The 6hγ level of LiH³⁺ at R = 12 bohr

An electron in ℝ³ has H = −½Δ − 3/r_A − 1/r_B in atomic units, with A and B fixed 12 apart. In ξ = (r_A+r_B)/12 and η = (r_B−r_A)/12, 6hγ has axial angular momentum m = 4, no node in ξ and one node in η. We enclose the 6hγ eigenvalue E.

Bounds are rounded outwards (lower ones down, upper ones up). Gaps and percentages come from the printed numbers, unless stated otherwise.

At R = 0 the level is the 6h state of charge 4, at −2/9. 5gγ and 6hγ never cross, so at large R they end at −9/50 (n = 5 on A) and −1/8 (n = 6 on A), 6hγ with parabolic numbers n₁ = 0, n₂ = 1.

With E = −(1/72)p², 2r_Ar_B(H−E) splits into
X = −∂(ξ²−1)∂ + 16/(ξ²−1) + p²(ξ²−1) − 48ξ on ξ > 1 and Y = −∂(1−η²)∂ + 16/(1−η²) + p²(1−η²) − 24η on |η| < 1.
Let α be X's lowest eigenvalue, and β Y's second. Both grow with p, and they cancel at the p of 6hγ. So any p and λ with α ≥ λ ≥ −β prove E ≥ −(1/72)p², and the reverse inequalities prove the reverse.

For a lower bound take p = 3.78 and λ = −39.5, and put ν = 48/2p = 400/63 and x = 7.56(ξ−1). Expand in Laguerre functions, f = x² e^(−x/2) Σ cₖLₖ⁽⁴⁾(x), whose squared norms go as the binomials C(k+4,4). X is the diagonal 15.12(k+5/2) − ν(ν−1) − 48, plus D†D with D = x d/dx + x/2 − 337/63, minus 60.48/(x+15.12). D†D is a sum of squares that link neighbouring k. The last term is −4 plus more squares, since f²x/(x+15.12) is the minimum of (f−d)² + xd²/15.12 over a second series d with coefficients dₖ. Dropping the squares that reach k ≥ 3 can only lower X + 39.5. It leaves a diagonal tail ≥ 36.6 and this form, exact in the proof and rounded here:
−8.663c₀² + 32.28c₁² + 323.7c₂² + (3.349c₀ + 5c₁)² + 5(2.349c₁ + 6c₂)² + 4(c₀ − d₀)² + 20(c₁ − d₁)² + 60(c₂ − d₂)² + 1.323(d₀ − d₁)² + 7.937(d₁ − d₂)².
Gaussian elimination, here and below on the exact form, gives the pivots 5.32 (d₀), 3.55 (c₀), 28.7 (d₁), 17.7 (c₁), 64.7 (d₂), 254 (c₂). Each negative one counts an eigenvalue under λ, and with no negative pivot, α ≥ −39.5.

On series Σ (2l+1)uₗPₗ⁽⁴⁾(η) of associated Legendre functions, Y − 39.5 has the form Σ C(l+4,8)[(2l+1)(l²+l−63.5)uₗ² + 24(l+5)(uₗ−uₗ₊₁)² + 14.2884(l+5)(l+6)(uₗ−uₗ₊₂)²/(2l+3)]. Dropping the squares that reach l ≥ 11 leaves a tail ≥ 68.5 and this symmetric 7×7 band matrix:
l | diagonal | to l+1 | to l+2 | pivot
4 | −58.59 | −216 | −116.9 | −58.6
5 | 147.6 | −2160 | −1088 | 944
6 | 7238 | −11880 | −5658 | 4303
7 | 63560 | −47520 | −21634 | 17581
8 | 346895 | −154440 | −67750 | 93482
9 | 1.257×10⁶ | −432432 | – | 637315
10 | 3.433×10⁶ | – | – | 2.81×10⁶
With one negative pivot, β ≥ 39.5 and E ≥ −(1/72)(3.78)² ≥ −0.1985.

For an upper bound keep every square, but set the coefficients with k ≥ 3 or l ≥ 11 to zero, which can only raise α and β. At p = 3.75, λ = −39.5 and ν = 32/5, X + 39.5 gives
−9.56c₀² + 27.2c₁² + 306.6c₂² + (3.4c₀ + 5c₁)² + 5(2.4c₁ + 6c₂)² + 15(1.4c₂)² + 4(c₀ − d₀)² + 20(c₁ − d₁)² + 60(c₂ − d₂)² + 1.333(d₀ − d₁)² + 8(d₁ − d₂)² + 28d₂²,
which is about −6.7 at (d₀, c₀, d₁, c₁, d₂, c₂) = (7, 10, −1, −2, 0, 0), so α < −39.5. Y − 39.5 gives Σ C(l+4,8)[(2l+1)(l²+l−63.5)uₗ² + 24(l+5)(uₗ−uₗ₊₁)² + 14.0625(l+5)(l+6)(uₗ−uₗ₊₂)²/(2l+3)]:
l | diagonal | to l+1 | to l+2 | pivot
4 | −60.44 | −216 | −115.1 | −60.4
5 | 130.4 | −2160 | −1071 | 902
6 | 7146 | −11880 | −5569 | 3976
7 | 63201 | −47520 | −21292 | 12943
8 | 345735 | −154440 | −66678 | −9577
9 | 1.437×10⁶ | −432432 | – | 8.72×10⁶
10 | 4.953×10⁶ | – | – | 5.19×10⁶
With 2 negative pivots, β < 39.5 and E < −0.1953.

Keeping N Laguerre and L Legendre terms, and tuning p, gives these bounds on E. The spreads are the distances between the two bounds on α, and on β, at the true p.
N | L | α spread | β spread | lower | upper | gap/(−E) | time
0 | 0 | – | – | −0.478 | none | – | 7 ms
2 | 3 | 1 | 11 | −0.240 | −0.188 | 26% | 7 ms
2 | 5 | 1 | 2 | −0.209 | −0.195 | 7.1% | 8 ms
3 | 7 | 0.02 | 0.02 | −0.19704 | −0.19691 | 0.066% | 7 ms
4 | 9 | 1×10⁻⁵ | 4×10⁻⁵ | −0.19693713 | −0.19693692 | 0.00011% | 9 ms
5 | 11 | 2×10⁻⁸ | 5×10⁻⁸ | −0.19693694202 | −0.19693694175 | 1.4×10⁻⁷% | 9 ms
The first row, with no squares, solves 10p + 24/p − 576/p² = 46. With long cuts but one whole group of squares omitted, the bound is −0.302 without 24(1−η) (53% too low), −0.260 without p²(1−η²) (32% too low), −0.223 without D†D (13% too low) and −0.2016 without the differences of the dₖ (2.4% too low).

Uncertified, the eigenfunctions of X and Y for 6hγ have ⟨ξ⟩ = 1.968, ⟨ξ²⟩ = 4.035, ⟨η⟩ = 0.159 and ⟨η²⟩ = 0.201. So ⟨1/r_A⟩ = (1/6)(1.968 + 0.159)/(4.035 − 0.201) = 0.0925, ⟨1/r_B⟩ = (1/6)(1.968 − 0.159)/(4.035 − 0.201) = 0.0786. Their unrounded values give ⟨−½Δ⟩ = 0.159 and, by the virial theorem, dE/dR = 0.0032.

Stretching LiH³⁺ in 6hγ, cuts that reach a gap of 0.01% before rounding give:
R | p | N | L | E
6 | 2.0 | 4 | 6 | [−0.21474, −0.21473]
12 | 3.8 | 4 | 8 | [−0.19695, −0.19693]
20 | 5.9 | 4 | 10 | [−0.17524, −0.17522]
30 | 8.5 | 3 | 13 | [−0.15951, −0.15949]
50 | 13 | 3 | 16 | [−0.14574, −0.14572]
100 | 26 | 3 | 23 | [−0.13526, −0.13523]